The order of the low levels of LiH₂³⁺ (equilateral triangle, R = 2.5 bohr)

Two electrons move in the continuum around fixed nuclei: Li, H(1) and H(2) form an equilateral triangle of side R, where R = 2.5. In atomic units Ĥ = h₁ + h₂ + 1/r₁₂, with h = −∇²/2 − 3/r_Li − 1/r_H(1) − 1/r_H(2). Energies omit the nuclear repulsion, 1/2.5 + 2·3/2.5 = 2.8. The point group is C2v, with Li at (0, 0, 0.87), H(1) at (0, 1.25, −1.30) and H(2) at (0, −1.25, −1.30). Levels are numbered 1¹A₁, 2¹A₁, … in each sector. How much of their order can be proved?

Bounds are rounded outwards (lower ones down, upper ones up). Gaps come from the printed numbers.

The states of h below −0.755 are counted by the eigenvalues above 1 of its Birman–Schwinger kernel. Expanding that in 1950 Sturmians, with a bound on the rest, shows that eigenvalue number 22 is at most 0.98, so there are only 21: 10×a₁ + 5×b₂ + 4×b₁ + 2×a₂. Gaussian orbitals |i⟩ approximate those, and 6×a₁ + 2×b₁ + a₂ + 3×b₂ more allow for correlation. Bounds on their residuals prove h ≥ Σ eᵢ|i⟩⟨i| − 0.755(1 − P), where P projects on all 33. These are the main ones used below, with their radius about the centre of charge, their mean inverse distance from each kind of centre (which shows where they sit) and their e:

orbital | √⟨r²⟩ | ⟨1/r_Li⟩ | ⟨1/r_H(1)⟩ | e
1a₁ | 1.03 | 3.00 | 0.40 | −5.308
2a₁ | 1.63 | 0.64 | 0.73 | −2.364
1b₂ | 1.85 | 0.64 | 0.61 | −2.034
1b₁ | 1.81 | 0.77 | 0.40 | −1.881
3a₁ | 2.4 | 0.79 | 0.31 | −1.718
2b₂ | 2.2 | 0.59 | 0.64 | −1.574
4a₁ | 2.2 | 0.64 | 0.59 | −1.527

Without repulsion a configuration has its bare energy, the sum of its e. A state with an electron outside P is only known to lie above −5.308 − 0.755 = −6.063, a ceiling on every bound from these orbitals. Bazley's projection restores part of the repulsion: by Cauchy–Schwarz, 1/r₁₂ is at least the operator that is (Q r₁₂ Q)⁻¹ on a set Q of configurations and 0 elsewhere, so that replacement lowers every level. Here Q holds all 1089 products, and the true Ĥ in the same space gives upper bounds (19 s). Each gap is relative to the level's distance below the one-electron ion at −5.302.

level | leading configuration (uncertified) | its bare energy | lower | upper | gap
1¹A₁ | (1a₁)² 96% | −5.308 − 5.308 = −10.616 | −9.031 | −8.876 | 4.3%
1³A₁ | 1a₁ 2a₁ 96% | −5.308 − 2.364 = −7.672 | −7.159 | −7.145 | 0.76%
2¹A₁ | 1a₁ 2a₁ 92% | −5.308 − 2.364 = −7.672 | −7.122 | −7.099 | 1.3%
1³B₂ | 1a₁ 1b₂ 89% | −5.308 − 2.034 = −7.342 | −6.826 | −6.809 | 1.1%
1¹B₂ | 1a₁ 1b₂ 85% | −5.308 − 2.034 = −7.342 | −6.811 | −6.792 | 1.3%
1³B₁ | 1a₁ 1b₁ 90% | −5.308 − 1.881 = −7.189 | −6.572 | −6.554 | 1.4%
1¹B₁ | 1a₁ 1b₁ 84% | −5.308 − 1.881 = −7.189 | −6.536 | −6.511 | 2.1%
2³A₁ | 1a₁ 3a₁ 84% | −5.308 − 1.718 = −7.026 | −6.451 | −6.434 | 1.5%
3¹A₁ | 1a₁ 3a₁ 78% | −5.308 − 1.718 = −7.026 | −6.395 | −6.359 | 3.4%
2³B₂ | 1a₁ 2b₂ 85% | −5.308 − 1.574 = −6.882 | −6.352 | −6.328 | 2.3%
3³A₁ | 1a₁ 4a₁ 77% | −5.308 − 1.527 = −6.835 | −6.333 | −6.312 | 2.1%
2¹B₂ | 1a₁ 2b₂ 76% | −5.308 − 1.574 = −6.882 | −6.316 | −6.283 | 3.4%
4¹A₁ | 1a₁ 4a₁ 71% | −5.308 − 1.527 = −6.835 | −6.285 | −6.254 | 3.3%

The same calculation puts every other level at −6.157 or above, so exactly 7·1 + 6·3 = 25 states lie lower, counting each level's spin and spatial degeneracy. The proved order is 1¹A₁ < 1³A₁ < 2¹A₁ < {1³B₂, 1¹B₂} < 1³B₁ < 1¹B₁ < 2³A₁ < 3¹A₁ < {2³B₂, 3³A₁, 2¹B₂, 4¹A₁}, with chains of overlapping enclosures in braces. Within braces, 2³B₂ lies below 2¹B₂ and 4¹A₁; 3³A₁ lies below 4¹A₁.

Separate Temple–Lehmann bounds with correlated Gaussians narrow 1¹A₁ to [−8.8883984, −8.8883867], 1³A₁ to [−7.1462932, −7.1462328], 2¹A₁ to [−7.10133, −7.10119] and 1³B₂ to [−6.811080, −6.810967].

Where one configuration makes up at least half of both a triplet and a singlet of the same symmetry, the best of these enclosures test Hund's rule. The means are those of the pure configuration in each spin:

configuration | levels | ⟨r₁₂⟩ | ⟨1/r₁₂⟩ | singlet − triplet | lower level
1a₁ 2a₁ | 1³A₁, 2¹A₁ | 2.10, 2.05 | 0.557, 0.635 | [0.0449028, 0.0451032] | triplet
1a₁ 1b₂ | 1³B₂, 1¹B₂ | 2.03, 1.97 | 0.592, 0.658 | [−0.000033, 0.019080] | undecided
1a₁ 1b₁ | 1³B₁, 1¹B₁ | 1.74, 1.64 | 0.694, 0.802 | [0.018, 0.061] | triplet
1a₁ 3a₁ | 2³A₁, 3¹A₁ | 1.85, 1.79 | 0.646, 0.776 | [0.039, 0.092] | triplet
1a₁ 2b₂ | 2³B₂, 2¹B₂ | 2.33, 2.28 | 0.543, 0.607 | [0.012, 0.069] | triplet
1a₁ 4a₁ | 3³A₁, 4¹A₁ | 2.47, 2.43 | 0.531, 0.627 | [0.027, 0.079] | triplet